Glauber dynamics of the Ising antiferromagnet on the breathing pyrochlore lattice

Every site of the breathing pyrochlore lattice (each site has 3 up-tetrahedron bonds and 3 down-tetrahedron bonds) has a spin + or −. A configuration's weight has a factor 4/5 per up-tetrahedron bond with equal spins and 3/4 per down-tetrahedron bond with equal spins. At rate 1 each site is redrawn given the rest. Bound the generator's least nonzero decay rate Δ, for all large periodic systems whose sides are multiples of 6 cells.

All bounds and ranges are rounded outwards (lower limits down, upper ones up). The percentage width comes from the printed bounds.

Dobrushin's bound. A one-site difference between two coupled copies heals at rate 1. It spreads to a neighbour no faster than its influence, the total variation by which it changes that neighbour's law. So Δ ≥ 1 − Σ influence. Throughout, outside neighbours are treated as independent, even if shared or adjacent, which only adds cases. A site's law, as one neighbour (the partner) changes, with one row for each value of its odds:
other neighbours | odds +:− without the partner | P(+) if the partner is +, − | influence (decimals rounded up)
up-tetrahedron bond (largest only):
up-tetrahedron ++, down-tetrahedron ++− | 12:25 | 48/173, 3/8 | 135/1384
up-tetrahedron ++, down-tetrahedron +−− | 64:75 | 256/631, 16/31 | 0.1105
up-tetrahedron ++, down-tetrahedron −−− | 1024:675 | 4096/7471, 256/391 | 0.1065
up-tetrahedron +−, down-tetrahedron ++− | 3:4 | 3/8, 15/31 | 27/248
up-tetrahedron +−, down-tetrahedron +−− | 4:3 | 16/31, 5/8 | 27/248
up-tetrahedron −−, down-tetrahedron +++ | 675:1024 | 135/391, 3375/7471 | 0.1065
up-tetrahedron −−, down-tetrahedron ++− | 75:64 | 15/31, 375/631 | 0.1105
up-tetrahedron −−, down-tetrahedron +−− | 25:12 | 5/8, 125/173 | 135/1384
down-tetrahedron bond (largest only):
up-tetrahedron +++, down-tetrahedron +− | 64:125 | 48/173, 256/631 | 0.1283
up-tetrahedron +++, down-tetrahedron −− | 1024:1125 | 256/631, 4096/7471 | 0.1426
up-tetrahedron ++−, down-tetrahedron +− | 4:5 | 3/8, 16/31 | 35/248
up-tetrahedron ++−, down-tetrahedron −− | 64:45 | 16/31, 256/391 | 0.1387
up-tetrahedron +−−, down-tetrahedron ++ | 45:64 | 135/391, 15/31 | 0.1387
up-tetrahedron +−−, down-tetrahedron +− | 5:4 | 15/31, 5/8 | 35/248
up-tetrahedron −−−, down-tetrahedron ++ | 1125:1024 | 3375/7471, 375/631 | 0.1426
up-tetrahedron −−−, down-tetrahedron +− | 125:64 | 375/631, 125/173 | 0.1283
With the largest influences rounded up, 1 − (3·0.1105 + 3·0.1426) gives Δ ≥ 0.2407.

Pairs. Minus the generator is a sum H of projectors hₓ = 1 − (conditional average over site x), which commute unless adjacent, so H² ≥ H + Σ{h,h′} over bonds. Also {h,h′} ≥ −c(h + h′), with c the two sites' maximal correlation given the rest. The largest distinct values:
bond | their odds without each other | joint weights | c²
up-tetrahedron | 64:75, 64:75 | [[4096,6000], [6000,5625]] | 0.0122
down-tetrahedron | 1024:1125, 1024:1125 | [[1048576,1536000], [1536000,1265625]] | 0.02032
So the largest c on each bond equals the largest influence, and this gains nothing on Dobrushin.

The coefficient of h may depend on the other sites, which h leaves alone. An exact check shows {h,h′} + ah + a′h′ ≥ 0 with these a, listed by the site's odds without its partner, for partner +, −:
up-tetrahedron bond: 27:100 → 0.086, 0.073; 64:75 → 0.116, 0.106; 1024:675 → 0.104, 0.112; 64:27 → 0.091, 0.1; 675:1024 → 0.112, 0.104; 75:64 → 0.106, 0.116; 100:27 → 0.073, 0.086; 12:25 → 0.109, 0.093; 27:64 → 0.1, 0.091; 25:12 → 0.093, 0.109; 3:4 → 0.115, 0.105; 4:3 → 0.105, 0.115
down-tetrahedron bond: 36:125 → 0.157, 0.086; 64:125 → 0.157, 0.116; 1024:1125 → 0.148, 0.139; 64:45 → 0.135, 0.145; 45:64 → 0.145, 0.135; 1125:1024 → 0.139, 0.148; 125:64 → 0.116, 0.157; 125:36 → 0.086, 0.157; 9:20 → 0.152, 0.112; 20:9 → 0.112, 0.152; 4:5 → 0.147, 0.138; 5:4 → 0.138, 0.147
Over its bonds, a site's a add up, for example, to 3·0.116 + 2·0.116 + 0.148 = 0.728 amid up-tetrahedron +++, down-tetrahedron +−−; 0.093 + 2·0.115 + 0.112 + 2·0.147 = 0.729 amid up-tetrahedron ++−, down-tetrahedron ++−; 0.106 + 2·0.105 + 0.135 + 2·0.138 = 0.727 amid up-tetrahedron ++−, down-tetrahedron +−−; 0.112 + 2·0.091 + 3·0.145 = 0.729 amid up-tetrahedron ++−, down-tetrahedron −−−; 0.112 + 2·0.091 + 3·0.145 = 0.729 amid up-tetrahedron +−−, down-tetrahedron +++; 0.106 + 2·0.105 + 0.135 + 2·0.138 = 0.727 amid up-tetrahedron +−−, down-tetrahedron ++−; 0.093 + 2·0.115 + 0.112 + 2·0.147 = 0.729 amid up-tetrahedron +−−, down-tetrahedron +−−. The largest possible sum is 0.729, so Δ ≥ 0.271.

Clusters. A semidefinite program shares the products in H² among the bonds and the connected sets of k sites, so that each set's Σb{h,h′} + Σah is ≥ 0 for every boundary. Then Δ ≥ 1 − Σa, summed over the sets that contain a site.
k | shapes | boundary cases | Δ ≥ (each a constant) | Δ ≥ (each a depends on the neighbours) | unknowns in the latter | seconds
2 | 2 | 156 | 0.241 | 0.275 | 48 | 0.07
3 | 3 | 1692 | 0.624 | 0.635 | 185 | 3
Without the positive products of non-neighbours, k = 3 gives 0.635.

Upper bound. Δ ≤ ⟨H²⟩/⟨H⟩ for any test function. Take Σεₓuₓ, with u = 1, −1 on +, − and ε having phases in multiples of π/3 whose differences have mean cosine −1/3 on up-tetrahedron bonds and −1/3 on down-tetrahedron bonds (averaging over the pattern's symmetric images gives every such bond that mean). With dₓ = hₓuₓ, the ratio is 1 + 2Σ_bonds Re(ε*ε′)⟨dd′⟩/Σ_sites |ε|²⟨d²⟩. Each average lies between its extremes over all boundary conditions of a surrounding patch:
patch | ⟨d²⟩ | ⟨dd′⟩ up-tetrahedron | ⟨dd′⟩ down-tetrahedron | Δ ≤
10 sites (0.03 s) | 0.9 to 0.935 | 0.0916 to 0.0978 | 0.118 to 0.127 | 0.776
14 sites (0.04 s) | 0.909 to 0.934 | 0.0933 to 0.0976 | 0.119 to 0.127 | 0.773
20 sites (0.7 s) | 0.919 to 0.932 | 0.0947 to 0.0972 | 0.121 to 0.126 | 0.769
Per cell, the last is 1 + (−4·0.0947 − 4·0.121)/(4·0.932). So 0.635 ≤ Δ ≤ 0.769, a width of 17% of the upper bound.